Temple and Schur bounds for Ni₅ as a strip of 3 edge-sharing triangles

All 5 sites are Ni²⁺ (s = 1). H = Σ J Sᵢ·Sⱼ over 7 bonds (model values, cm⁻¹):
J = 20 on 1–3, 2–4, 3–5
J = 8 on 1–2, 2–3, 3–4, 4–5
Bound E(S), the lowest energy of total spin S, and find the ground state's spin.

Bounds are rounded outwards (lower ones down, upper ones up), and the squared elements w and the terms of Schur's sum are rounded up. Errors and differences come from the printed numbers.

With S(…) summing spins, H is H₀ = 20 S(1,5)·S₃ + 20 S₂·S₄ + 8 S(1,3,5)·S(2,4) plus V = −8 S₁·S₄ − 8 S₂·S₅. If S(1,5), S(1,3,5) and S(2,4) have spins a, b and c, H₀ has Kambe's levels ε = −10 a(a+1) + 6 b(b+1) + 6 c(c+1) + 4 S(S+1) − 60. Piece by piece,
  −8 S₁·S₄ ≥ −8×1×1 = −8
  −8 S₂·S₅ ≥ −8×1×1 = −8
So V ≥ −8 − 8 = −16.

By Weyl, a sector's nth level is at least its nth ε − 16; ρ is this bound for n = 2. Its first Kambe state has ⟨H⟩ = η ≥ E, where each bond of V adds J × projection factors × the dot product of the groups it joins. V's squared elements w to other states follow from 6j symbols, and only nonzero ones are listed. Temple gives E ≥ η − Σw/(ρ − η) if η < ρ. The Schur complement gives E ≥ L if L < ρ and Σ w/(ε − 16 − L) ≤ η − L.

S = 1, 15 multiplets: (a, b, c) = (2, 1, 0) at ε = −100, (2, 1, 1) at −88, (2, 1, 2) at −64, (2, 2, 1) at −64, …
  η = −100 + 0 + 0 = −100, and ρ = −104.
  To (1, 0, 1) at −60: w = (−8 − 8)²×5/27 < 47.41
  To (1, 1, 1) at −48: w = (−8 − 8)²×5/36 < 35.56
  To (1, 2, 1) at −24: w = (−8 − 8)²×1/108 < 2.371
  Temple fails, as η ≥ ρ.
  Schur: L = −104.01 works, as 47.41/28.01 + 35.56/40.01 + 2.371/64.01 ≤ 1.693 + 0.889 + 0.038 = 2.62 ≤ 4.01. Only L < ρ stops L from rising, although V doesn't couple the first state to the second.

S = 0, 6 multiplets: (a, b, c) = (2, 1, 1) at ε = −96, (1, 0, 0) at −80, (1, 1, 1) at −56, (2, 2, 2) at −48, …
  η = −96 − 8×(3/4)×(1/2)×(−2) − 8×(1/2)×(3/4)×(−2) = −84, and ρ = −96.
  To (1, 0, 0) at −80: w = (−8 − 8)²×5/9 < 142.3
  To (1, 2, 2) at −8: w = (−8 − 8)²×1/144 < 1.778
  Temple fails, as η ≥ ρ.
  Schur: L = −103.36 works, as 142.3/7.36 + 1.778/79.36 ≤ 19.335 + 0.023 = 19.358 ≤ 19.36.

S = 2, 15 multiplets: (a, b, c) = (2, 1, 1) at ε = −72, (2, 2, 0) at −60, (2, 1, 2) at −48, (2, 2, 1) at −48, …
  η = −72 − 8×(3/4)×(1/2) − 8×(1/2)×(3/4) = −78, and ρ = −76.
  To (2, 2, 1) at −48: w = (−8 − 8)²×27/320 = 21.6
  To (1, 0, 2) at −20: w = (−8 − 8)²×5/36 < 35.56
  To (1, 2, 0) at −20: w = (−8 − 8)²×1/180 < 1.423
  To (1, 1, 2) at −8: w = (−8 − 8)²×5/64 = 20
  To (1, 2, 2) at 16: w = (−8 − 8)²×7/2880 < 0.6223
  Temple: E ≥ −78 − 79.2053/2 ≥ −117.61, worse than Weyl's −88.
  Schur: L = −80.51 works, as 21.6/16.51 + 35.56/44.51 + 1.423/44.51 + 20/56.51 + 0.6223/80.51 ≤ 1.309 + 0.799 + 0.032 + 0.354 + 0.008 = 2.502 ≤ 2.51.

Diagonalization certifies −102.05304 ≤ E(1) ≤ −102.05303. Errors from that upper end, relative to η − E ≈ −100 + 102.05303 = 2.05303, with Schur and Ritz keeping the lowest Kambe states exactly:
  Weyl: ≥ −116 (679%)
  1 state: ≥ −104.01 (95.3%), ≤ −100 (100%)
  2 states: ≥ −102.73 (33%), ≤ −100.00 (100%)
  4 states: ≥ −102.77 (35%), ≤ −100.00 (100%)
  6 states: ≥ −102.41 (17%), ≤ −101.18 (43%)
  9 states: ≥ −102.074 (1.0%), ≤ −101.974 (3.8%)
  14 states: ≥ −102.05304 (<0.01%), ≤ −102.05303 (<0.01%)
Schur's bound holds at every size, but need not rise with it.
With the true second level, about −83.86, in place of ρ, Temple's formula would give −100 − 85.341/16.14 ≈ −105.29, an error of 158%.

For other spins Weyl gives E(3) ≥ −40 from (2, 1, 2), E(4) ≥ 16 from (2, 2, 2), E(5) ≥ 92 from (2, 3, 2). That leaves S = 0 and 1 open. With every sector diagonalized, E(1) ≤ −102.05303 and any other spin has E ≥ −94.997, so 1 is lowest, by at least 7.05603 cm⁻¹.